An acceptor in a spherical valence band without spin–orbit coupling under uniaxial strain

The Luttinger parameters are γ₁ = 1 and γ₂ = γ₃ = 0.2. With spin-1 matrices J, in effective atomic units, H = 0.9p² − 0.6(p·J)² − J_z² − 1/r. Enclose E, the lowest level with F_z = L_z + J_z = 1 and even parity, in the 3D continuum.

Bounds are rounded outwards (lower ones down, upper ones up). Gaps and percentages come from the printed numbers.

The bands' inverse masses are 0.6 and 1.8. At p = 0 the states J_z = 1, 0, −1 have energies −1, 0 and −1, so the lowest edge is E₀ = −1. The kinetic energy is ½p·Gp for a 9×9 matrix G, whose symmetric choice has eigenvalues 0 (×3), 1.2 (×5) and 3. The momenta commute, so 0.6iε_abc J_c can be added to G_ab for free, which makes them 0.6 (×8) and 4.2.

The kinetic energy is at least 0.3p², and the sector's lowest Coulomb level has n = 1, so E ≥ −1/(2·0.6·1²) − 1 ≥ −1.8334. From above, the trial function e^(−λr) with nℓ, m, spin = 1s, 0, 1 has ⟨H⟩ = 0.5λ² − λ − 1, and λ = 1 gives E ≤ −1.5.

To prove E ≥ ε, show that H − ε has no negative eigenvalue. For a share t of the kinetic energy, write H − ε = [t(p² + λ²)/2 − 1/r] + W. The bracket is diagonal in the Sturmians, which are Coulomb functions with the common exponent λ and ⟨1/r⟩ = 1. Its entries are tλn − 1, with n = radial nodes + ℓ + 1, so only the first few are negative. W is a sum of squares ‖Xψ‖². Projecting each Xψ on a few Sturmians can only lower it, and leaves a finite matrix (Bazley–Fox).

Take t = 0.59, λ = 1.5 and ε = −1.6638, so that W = ½p·(G − 0.59)p + diag(0.00005, 1.00005, 0.00005). Drop the last term, which is positive. Let c₁ to c₁₀ be ψ's coefficients on (nℓ, m, spin) = (1s, 0, 1), (2s, 0, 1), (3s, 0, 1), (3d, 2, −1), (3d, 1, 0), (3d, 0, 1), (4s, 0, 1), (4d, 2, −1), (4d, 1, 0), (4d, 0, 1). The bracket is nonnegative on all others, and on these it gives
  −0.115c₁² + 0.77c₂² + 1.655c₃² + 1.655c₄² + 1.655c₅² + 1.655c₆² + 2.54c₇² + 2.54c₈² + 2.54c₉² + 2.54c₁₀².
Projected on n ≤ 3, the term in p·(G − t)p adds
  0.2768(c₁ + (√2/3)c₂ − (√3/3)c₃ + (80/41)c₄ − (40√2/41)c₅ + (40√6/123)c₆ − (1/3)c₇ + (40√6/123)c₈ − (40√3/123)c₉ + (40/123)c₁₀)²
  + 0.3075(c₂ − (√2/2)c₇ + (40√3/41)c₈ − (20√6/41)c₉ + (20√2/41)c₁₀)²
  + 0.03534(c₄ − 0.5270c₅ + 0.3043c₆ + (√6/6)c₈ − 0.2152c₉ + 0.1242c₁₀)²
  + 0.01235(c₅ − 0.1567c₆ + (√6/6)c₉ − 0.06399c₁₀)²
  + 0.009814(c₆ + (√6/6)c₁₀)²
  + 0.02945(c₈ − 0.5270c₉ + 0.3043c₁₀)²
  + 0.01030(c₉ − 0.1567c₁₀)²
  + 0.008179(c₁₀)².
The sum has the diagonal 0.162, 1.14, 1.75, 2.74, 2.20, 1.84, 2.72, 3.63, 3.09, 2.73. Eliminating c₁₀ down to c₁ gives the pivots 2.73, 3.05, 3.39, 2.65, 1.83, 2.12, 2.38, 1.70, 0.970, 0.012. With no negative pivots, E ≥ −1.6638.

Now every square is projected on n ≤ N + 1 and ℓ ≤ max ℓ + 1. The upper bound is Rayleigh–Ritz's on n ≤ N, with its own λ, and both are checked in interval arithmetic.
N | max ℓ | functions | λ | t | lower | upper | gap/binding | seconds, given λ
1 | 0 | 1 | 1.5 | 0.58 | −1.661 | −1.50 | 0.26 | 0.1
2 | 1 | 2 | 1.4 | 0.59 | −1.641 | −1.50 | 0.23 | 0.1
3 | 2 | 6 | 1.4 | 0.59 | −1.6293 | −1.6124 | 0.027 | 0.09
5 | 4 | 17 | 1.4 | 0.59 | −1.6241 | −1.6199 | 0.0068 | 0.1
7 | 5 | 31 | 1.4 | 0.59 | −1.6227 | −1.62094 | 0.0028 | 0.1
10 | 6 | 64 | 1.4 | 0.59 | −1.62191 | −1.62125 | 0.0011 | 0.2
14 | 7 | 104 | 1.4 | 0.59 | −1.62160 | −1.621349 | 4.0e-4 | 0.2
20 | 8 | 200 | 1.4 | 0.59 | −1.621461 | −1.621369 | 1.5e-4 | 0.2
28 | 10 | 358 | 1.4 | 0.59 | −1.621408 | −1.621372 | 5.8e-5 | 0.6
40 | 13 | 634 | 1.4 | 0.59 | −1.621386 | −1.621372 | 2.3e-5 | 2
The binding energy obeys 0.621372 ≤ E₀ − E ≤ 0.621386, and relative gaps use its lower end. The earlier lower bounds fall short of the best upper one by 34% (heaviest mass) and 6.8% (the worked projection).

Keeping only the lowest angular momenta, at N = 20 and the same λ, with t searched afresh:
max ℓ | its weight in ψ at N = 40 (uncertified) | lower | upper
0 | 0.9306 | −1.641 | −1.49
2 | 0.0691 | −1.62156 | −1.62092
4 | 2.5e-4 | −1.621461 | −1.621367
6 | 1.1e-6 | −1.621461 | −1.621369

The best Ritz function's moments (uncertified), with the first trial's in brackets, are ⟨1/r⟩ ≈ 1.26 (1.00), ⟨r⟩ ≈ 1.23 (1.50), ⟨p²⟩ ≈ 1.81 (1.00), ⟨J_z⟩ ≈ 0.883 (1.00) and ⟨J_z²⟩ ≈ 0.993 (1.00).

Varying the coefficient of J_z²:
coefficient of J_z² | E₀ | binding at least | at most
0 | 0 | 0.63413 | 0.63418
−0.5 | −0.5 | 0.62590 | 0.62594
−1 | −1 | 0.62137 | 0.62139
−2 | −2 | 0.61627 | 0.61631
−4 | −4 | 0.61144 | 0.61149

The sector's lowest level of H + gJ_z² is concave in g, and its slope is the mean ⟨J_z²⟩. So the chords between lower bounds at ±g and E ≤ −1.621372 enclose that mean.
g | lower at g | lower at −g | mean ≥ | ≤
0.3 | −1.323836 | −1.919478 | 0.9917 | 0.9937
0.03 | −1.591603 | −1.651175 | 0.9923 | 0.9935
0.003 | −1.618408 | −1.624365 | 0.9880 | 0.9977